Ten impenetrable particles of unequal masses

Point particles of masses 4, 2, 1, 1, 6, 3, 6, 1, 2 and 4 keep that order in a hard box of length 1. H = −Σ(1/mᵢ)∂ᵢ², and ψ vanishes at every contact, so this is a billiard in a 10-simplex. Bound its ground energy E, in units of π².

Bounds are rounded outwards (lower ones down, upper ones up). Percentages come from the printed bounds.

Equal masses m are free fermions with E = 385/m, and adding mass lowers E, so 385/6 ≤ E ≤ 385.

Let s₀, …, s₁₀ be the gaps. Their product φ is positive, and its local energy Hφ/φ, whose minimum is a lower bound (Barta), is 1/(2s₀s₁) + 1/(s₁s₂) + 2/(s₂s₃) + 2/(s₃s₄) + 1/(3s₄s₅) + 2/(3s₅s₆) + 1/(3s₆s₇) + 2/(s₇s₈) + 1/(s₈s₉) + 1/(2s₉s₁₀). Apply AM–GM with the weights (5, 5, 6, 7, 2, 6, 2, 8, 4, 5)/50. The resulting monomial is least at s = (5, 10, 11, 13, 9, 8, 8, 10, 12, 9, 5)/100, so π²E ≥ 8×50³/(5¹⁰·6⁶·7⁷·8²⁸·9¹⁸·10²⁵·11¹¹·12¹⁶·13¹³·18⁶·20¹⁰)^(1/50), or E ≥ 107.1.

Dropping the kinetic energy of every (k + 1)-th particle turns it into a wall that may stand anywhere. A block between walls costs e/length², and by Hölder the blocks together cost at least (Σ∛e)³. Unequal blocks are triangles and tetrahedra, certified by finite elements. Their e and all cube roots are rounded down.

k | frozen particles | blocks' masses and e | cost
1 | 1, 3, 5, 7, 9 | (2) 1/2; (1) 1; (3) 1/3; (1) 1; (4) 1/4 | (0.793 + 1 + 0.693 + 1 + 0.629)³ ≥ 69.68
1 | 2, 4, 6, 8, 10 | (4) 1/4; (1) 1; (6) 1/6; (6) 1/6; (2) 1/2 | (0.629 + 1 + 0.550 + 0.550 + 0.793)³ ≥ 43.68
2 | 1, 4, 7, 10 | (2, 1) 3.643; (6, 3) 1.214; (1, 2) 3.643 | (1.538 + 1.066 + 1.538)³ ≥ 71.06
2 | 2, 5, 8 | (4) 1/4; (1, 1) 5; (3, 6) 1.214; (2, 4) 1.821 | (0.629 + 1.709 + 1.066 + 1.221)³ ≥ 98.93
2 | 3, 6, 9 | (4, 2) 1.821; (1, 6) 2.475; (6, 1) 2.475; (4) 1/4 | (1.221 + 1.352 + 1.352 + 0.629)³ ≥ 94.44
3 | 1, 5, 9 | (2, 1, 1) 11.25; (3, 6, 1) 6.416; (4) 1/4 | (2.240 + 1.858 + 0.629)³ ≥ 105.6
3 | 2, 6, 10 | (4) 1/4; (1, 1, 6) 8.718; (6, 1, 2) 6.729 | (0.629 + 2.058 + 1.887)³ ≥ 95.69
3 | 3, 7 | (4, 2) 1.821; (1, 6, 3) 6.416; (1, 2, 4) 7.518 | (1.221 + 1.858 + 1.958)³ ≥ 127.7
3 | 4, 8 | (4, 2, 1) 7.518; (6, 3, 6) 2.964; (2, 4) 1.821 | (1.958 + 1.436 + 1.221)³ ≥ 98.29

Each particle moves in k of its k + 1 rows, so E ≥ 69.68 + 43.68 ≥ 113.3, E ≥ (71.06 + 98.93 + 94.44)/2 ≥ 132.2 and E ≥ (105.6 + 95.69 + 127.7 + 98.29)/3 ≥ 142.4. From above, try Πsᵃ, with a power a for each gap.

gap | adjacent Σ1/m | a | Σ(1/m)/(2a − 1) | mean s
s₀ | 1/4 | 1 | 1/4 | 3/44 = 0.068
s₁ | 1/4 + 1/2 = 3/4 | 3/2 | 3/8 | 4/44 = 0.091
s₂ | 1/2 + 1 = 3/2 | 7/4 | 3/5 | 4.5/44 = 0.102
s₃ | 1 + 1 = 2 | 2 | 2/3 | 5/44 = 0.114
s₄ | 1 + 1/6 = 7/6 | 7/4 | 7/15 | 4.5/44 = 0.102
s₅ | 1/6 + 1/3 = 1/2 | 5/4 | 1/3 | 3.5/44 = 0.080
s₆ | 1/3 + 1/6 = 1/2 | 5/4 | 1/3 | 3.5/44 = 0.080
s₇ | 1/6 + 1 = 7/6 | 7/4 | 7/15 | 4.5/44 = 0.102
s₈ | 1 + 1/2 = 3/2 | 7/4 | 3/5 | 4.5/44 = 0.102
s₉ | 1/2 + 1/4 = 3/4 | 3/2 | 3/8 | 4/44 = 0.091
s₁₀ | 1/4 | 1 | 1/4 | 3/44 = 0.068

With Σ(2a + 1) = 44 and the fourth column's sum, Dirichlet's integral gives π²E ≤ 43×42×(283/60)/4. A polynomial factor improves on it:

degree | terms | E ≤ | excess over 142.4 | time
0 | 1 | 215.8 | 52% | 9 ms
1 | 11 | 213.0 | 50% | 10 ms
2 | 66 | 196.9 | 38% | 20 ms
3 | 286 | 191.8 | 35% | 0.2 s

So 142.4 ≤ E ≤ 191.8, where the lower bound is that of k = 3. The last trial state has the mean gaps (0.062, 0.089, 0.111, 0.122, 0.103, 0.077, 0.076, 0.101, 0.109, 0.088, 0.062).